Two qubits, and two modes with transverse and rotating-wave coupling

With Pauli matrices X, Y, Z and untruncated oscillators a and b, in units of a's quantum,
H = 0.5Z₁ + Z₂ + a†a + 2b†b + 0.3X₁(a + a†) + [(0.3X₁ − 0.3iY₁ + 0.15X₂ − 0.15iY₂)b† + h.c.].
Bound the ground energy E from below, by sums of squares and by constraints on the ground state's moments.

Bounds are rounded outwards (lower ones down, upper ones up). Gaps and percentages come from the printed numbers, unless stated otherwise.

H is real and commutes with Z₁Z₂(−1)^(a†a + b†b). A Ritz state with up to 6 quanta gives E ≤ −1.54902111, which is S ≈ 0.0490 below the uncoupled level at −1.500. Dropping the squares A†A with A = 0.3X₁ + a and 2A†A with A = 0.15X₁ − 0.15iY₁ + 0.075X₂ − 0.075iY₂ + b leaves −0.2025 + 0.41Z₁ + 0.9775Z₂ − 0.045(X₁X₂ + Y₁Y₂), so E ≥ −1.5900, a gap of 0.84 S.

Any other squares A†A may be dropped too, if what remains acts on the qubits alone. Letting A combine a, a†, b, b† and qubit operators of the same symmetry gives −1.5503, closing 97% of that gap. Further terms in A, the best pair first, with the runners-up in brackets:
Z₁a and Z₁a†: −1.549085, 99.8% closed (in their place, the pair with Z₁Z₂a would reach about −1.549085 and that with Z₁b −1.550169).

Allowing every A that is linear in the oscillators is the same as minimizing ⟨H⟩ over moments of degree 2 with all ⟨A†A⟩ ≥ 0, and gives −1.549071. An eigenstate also has ⟨[H, O]⟩ = 0, which that optimum violates. Of the most violated cases, these four gain most, with shares from unrounded bounds:
[H, X₁Z₂a] = −0.3Z₂ − X₁Z₂a + iY₁Z₂a − 0.3(X₁X₂ab − X₁X₂b†a) − 0.3i(X₁Y₂ab + X₁Y₂b†a) + 0.6(Z₁Z₂ab − Z₁Z₂b†a) has the mean −3.7e-4. Imposed alone, it closes under 1% of what is left.
[H, X₂a] = −0.3X₁X₂ − X₂a + 2iY₂a + 0.3(Z₂ab − Z₂b†a) has the mean −4.3e-4. Imposed alone, it closes under 1% of what is left.
[H, Z₁X₂a] = −0.3iY₁X₂ − Z₁X₂a + 2iZ₁Y₂a − 0.6i(Y₁X₂a² + Y₁X₂a†a + Y₁X₂ab + Y₁X₂b†a) − 0.6(X₁X₂ab − X₁X₂b†a) + 0.3(Z₁Z₂ab − Z₁Z₂b†a) has the mean −4.5e-4. Imposed alone, it closes under 1% of what is left.
[H, X₁a] = −0.3 − X₁a + iY₁a + 0.6(Z₁ab − Z₁b†a) has the mean 3.5e-4. Imposed alone, it closes under 1% of what is left.
A ground state has ⟨O†[H, O]⟩ ≥ 0 as well, since O cannot lower its energy. The cases that limit the fourth moments are
O = a²: ⟨0.6X₁a†²a + 2a†²a²⟩ ≤ 0.
O = ab: ⟨0.3(X₁a†b†a + X₁a†b†b) − 0.3iY₁a†b†a + 0.15X₂a†b†a − 0.15iY₂a†b†a + 3a†b†ab⟩ ≤ 0.
O = b²: ⟨0.6X₁b†²b − 0.6iY₁b†²b + 0.3X₂b†²b − 0.3iY₂b†²b + 4b†²b²⟩ ≤ 0.

In the table O runs over the products whose commutator fits the degree, and ⟨Oᵢ†[H, Oⱼ]⟩ is a positive matrix. A row keeps the bound from a subset of its constraints if that came out higher.
constraints | moments | lower bound | gap/S | time
degree 2: squares | 65 | −1.549071 | 0.0010 | 20 ms
and [H, O] | 65 | −1.549050 | 5.9e-4 | 20 ms
and O†[H, O] | 65 | −1.549044 | 4.7e-4 | 70 ms
degree 4: squares alone | 291 | −1.549071 | 0.0010 | 0.3 s
and O†[H, O] for O = a², ab, b² | 291 | −1.54902116 | 1.0e-6 | 0.3 s
and [H, O] | 291 | −1.54902114 | 6.1e-7 | 0.4 s
and O†[H, O] | 291 | −1.54902114* | 6.1e-7 | 0.9 s
*Proved, but the solver was too inaccurate to tell whether these constraints give more.
Squares of degree 4 alone gain nothing, as their quartic terms cannot cancel. The solver's residuals are bounded with the ground state's ‖aᵏψ‖ ≤ 0.3ᵏ and ‖bᵏψ‖ ≤ 0.45ᵏ, which follow from taking those powers for O. Maximizing ⟨H⟩ under the last row's constraints gives E ≤ −1.5490210 with no trial state.

With ⟨H⟩ held below the Ritz bound, the sixth row encloses these moments of the equal mixture of ground states:
moment | first row's optimum (uncertified) | proved
⟨Z₁⟩ | −0.948 | [−0.9481, −0.9480]
⟨Z₂⟩ | −1.000 | [−1.0000, −0.9999]
⟨X₁a⟩ | −0.168 | [−0.1672, −0.1671]
⟨X₁b⟩ | −0.009 | [−0.0089, −0.0088]
⟨iY₁b⟩ | −0.002 | [−0.0018, −0.0017]
⟨X₂b⟩ | −3e-4 | [−0.0004, −0.0003]
⟨iY₂b⟩ | within 1e-4 of 0 | [0.0000, 0.0001]
⟨a²⟩ | 0.050 | [0.0501, 0.0502]
⟨a†a⟩ | 0.030 | [0.0295, 0.0296]